How low can the lattice energy of rigid-ion GaWN₃ be, over all crystal structures?

Ions are modelled as classical hard spheres with central point charges: Ga³⁺ of radius 0.6 Å, W⁶⁺ of radius 0.6 Å and N³⁻ of radius 1.45 Å. Two ions that don't overlap have the energy Z_i Z_j/r, with r in Å, so the unit is e²/(4πε₀ Å), about 14.4 eV. The radii only define a model, which needn't reproduce a real compound. Bound E₀, the infimum of the Ewald energy per formula unit over all periodic arrangements with the composition GaWN₃, at any density and with any cell.

Bounds are rounded outwards (lower ones down, upper ones up), and the separate crystals' energies up. Gaps come from the printed bounds, as does the final percentage saved, which is rounded up.

Onsager spreads each charge over its ion's surface. By Newton's theorem no pair energy changes, and the total with the self-energies Z²/(2R) is a nonnegative field energy. So E₀ ≥ −(9/0.6 + 36/0.6 + 27/1.45)/2 ≈ −(15 + 60 + 18.6207)/2 ≥ −46.9. Shells of like sign may overlap, since that only lowers their repulsion. So the cations' shells can grow by δ if the anions' shrink by δ. The best δ solves 9/(0.6 + δ)² + 36/(0.6 + δ)² = 27/(1.45 − δ)², and δ = 0.56 gives E₀ ≥ −(9/1.16 + 36/1.16 + 27/0.89)/2 ≈ −(7.7586 + 31.0345 + 30.3371)/2 ≥ −34.57.

The contact distances are Ga–Ga 1.2, Ga–W 1.2, Ga–N 2.05, W–W 1.2, W–N 2.05, N–N 2.9, and the radius ratios are 0.41 and 0.41. Each structure type (or its antitype) below has its free parameters tuned within a range and is shrunk until ions touch. Only the nearest shells are listed.
type | N around Ga | N around W | touching, to 0.5% | volume (Å³) | E, at most
tilted perovskite (c/a = 2.65) | 3 at 2.05, 6 at 2.90 | 6 at 2.05, 6 at 3.90 | Ga–N, W–N, N–N | 59.1 | −28.182
ilmenite (c/a = 2.93) | 3 at 2.05, 3 at 2.17 | 6 at 2.05–2.06, 6 at 3.56–3.57 | Ga–N, W–N, N–N | 54.0 | −27.779
cubic perovskite | 12 at 2.90, 24 at 5.02 | 6 at 2.05, 24 at 4.59 | W–N, N–N | 69.0 | −27.161
BaNiO₃ (c/a = 0.8) | 12 at 2.96–2.98, 15 at 5.11–5.12 | 6 at 2.05, 6 at 3.93 | W–N, N–N | 73.1 | −25.198
The first is R-3c (hexagonal axes) with a = 5.369 and c/a = 2.646, Ga at (0, 0, 1/4), W at (0, 0, 0), N at (0.382, 0, 1/4). Separate crystals, GaN (rock salt type, −7.6699) + WN₂ (rutile type, −20.8801), give −28.550, which is lower.
The tilted perovskite type lies 6.388 above the better smearing bound. No shells overlap in it, so all of that is field energy.

More generally, replace each pair energy by a smooth h_ij(r) that is no larger beyond contact. If the matrix of Fourier transforms ĥ_ij(k) is positive semidefinite, the sum of h over all pairs and self-pairs is a sum of squares over k, so E₀ ≥ −[h_GaGa(0) + h_WW(0) + 3h_NN(0)]/2. A semidefinite program takes h_ij as a Gaussian-smoothed pair energy plus a polynomial in r² times a Gaussian, and interval arithmetic verifies it. Its dual is the relaxed optimum, a set of neighbour shells (uncertified, and counted only above 0.02 neighbours) that no crystal need have. Gaps are relative to the best lattice energy found.
method | N touching Ga | N touching W | h_GaGa(0), h_WW(0), h_NN(0) | lower bound | gap | seconds (per Gaussian width)
ionic radii | – | – | 15.000, 60.000, 6.207 | −46.9 | 64% | –
shifted radii | – | – | 7.759, 31.034, 10.112 | −34.57 | 21% | –
degree 3 | 4.12 | 8.23 | 5.868, 23.470, 10.279 | −30.09 | 5.4% | 0.4
degree 7 | 3.71 | 7.43 | 5.802, 23.209, 9.858 | −29.293 | 2.6% | 0.8
degree 15 | 3.66 | 7.33 | 5.7978, 23.1911, 9.8193 | −29.224 | 2.4% | 1.8
degree 23 | 3.66 | 7.33 | 5.79799, 23.19196, 9.81803 | −29.223 | 2.4% | 3.7
So −29.223 ≤ E₀ ≤ −28.550.

nearest shells | relaxed optimum | tilted perovskite type
Ga around Ga | 12 at 3.45, 1.5 at 4.18 | 6 at 3.90, 6 at 5.37
W around Ga | 0.18 at 3.45, 1.28 at 7.22 | 6 at 3.32, 2 at 3.55
N around Ga | 3.66 at 2.05, 8.74 at 3.77 | 3 at 2.05, 6 at 2.90
W around W | 12.3 at 3.45, 1.5 at 4.18 | 6 at 3.90, 6 at 5.37
N around W | 7.33 at 2.05, 17.5 at 3.77 | 6 at 2.05, 6 at 3.90
N around N | 12.5 at 2.90, 10.2 at 4.33 | 8 at 2.90, 2 at 3.17
Without the hard cores between like charges, the bound falls to −30.89, and the optimum has N–N pairs at 2.37.

So forming GaWN₃ from the separate crystals above can save at most 2.4% of their lattice energy.